Saturation field of competing exchange on a modulated simple cubic lattice, J = (1, −1, 0.6, 0.4)

Spins 1/2 sit on an infinite simple cubic lattice with a periodic pattern of couplings. Its 3D cell has two sites (A1, A2), and A1(1,0,0) is A1 shifted by (1,0,0) cells. Each cell's six bonds form four symmetry classes:
class 1, J₁ = 1: A1–A1(1,0,0), A2–A2(1,0,0) (making chains)
class 2, J₂ = −1: A1–A2(0,1,0) (making dimers)
class 3, J₃ = 0.6: A1–A2(0,0,1) (making dimers)
class 4, J₄ = 0.4: A1–A2, A1–A2(0,1,1) (making chains)
H = Σ J Sᵢ·Sⱼ − h Σ Sᶻᵢ counts each bond once, with ħ = 1. Bound h*, the least h at which the fully polarized state is a ground state.

Bounds are rounded outwards (lower ones down, upper ones up), and a tiny safety margin can shift even round values. Gaps come from the printed bounds.

Let p₁, p₂, p₃, p₄ average the singlet projector Π = 1/4 − S·S by class, and n average ν = 1/2 − Sᶻ. A cell's energy exceeds the polarized state's by −2p₁ + p₂ − 0.6 p₃ − 0.8 p₄ + 2hn. Since 0 ≤ Πᵢⱼ ≤ νᵢ + νⱼ, and the antiferromagnetic couplings sum to 3.4 at A1, h* ≤ 3.4.

Give a magnon, or one flipped spin, the amplitudes u = 1, 1 on A1, A2, changing sign with each step along the first or third axis. A bond's Π is then (Δu)²/2, and by class Σ(Δu)² is 2 × 2² = 8, 0, 4 and 4. So h* ≥ (8 + 0.6 × 4 + 0.4 × 4)/(2 × 2) = 3.

This optimized state lies below the polarized one for h under its entry, by interval arithmetic.
state | h* ≥
one magnon, with Bloch phases (180°, 97°, −98°) per cell | 3.100
A search for compact bound states of two, three or four magnons found none that beats one magnon.

Spread the coefficients of −2p₁ + p₂ − 0.6 p₃ − 0.8 p₄ + 2hn over a cluster to make an operator W, perhaps with added terms whose weights cancel over equivalent places. If W ≥ 0, then summing its symmetry copies shows that no state lies below the polarized one, so h* ≤ h. Here is one of 12 clusters tried with tuned weights, the best trade-off of bound and simplicity in its size range:
I, a square with two of its 16 neighbours: A1, A2, A1(0,−1,0), A2(0,0,1), A1(−1,−1,0), A2(−1,0,0)
The table has the best h at which a search by Newton's method certified each, to 0.001, with the number of free weights in brackets.
cluster | sites | equal weights | tuned weights | added pair terms | added three-site terms | gap relative to 3.100 | seconds
I | 6 | 3.408 | 3.101 (3) | 3.101 (5) | 3.101 (9) | 0.032% | 0.5

At h = 3.11, number the sites of I from 1 to 6 and share out these weights evenly:
Π, class 1, total −2: −2 over 2–6, 3–5
Π, class 2, total 1: 1 over 2–3; 0 over 5–6
Π, class 3, total −0.6: −0.6 over 1–4
Π, class 4, total −0.8: −0.8 over 1–2, 3–4
ν, total 6.22: 1.68 over 1, 4; 2.53 over 2, 3; 2.01 over 5, 6
With 1 to 6 flipped spins, W's lowest levels are 0.0024, 0.14, 0.41, 1.7, 3.9, 6.2. Interval Cholesky factorization proves W ≥ 0.0024 outside the polarized state, where it vanishes, so h* ≤ 3.11. The table's 3.101 comes from a separate certificate at that h, with the weights tuned to seven decimals.

The best upper bound is the table's entry for I with tuned weights, whose certificate isn't printed. So 3.100 ≤ h* ≤ 3.101. The two sides are only 0.001 apart.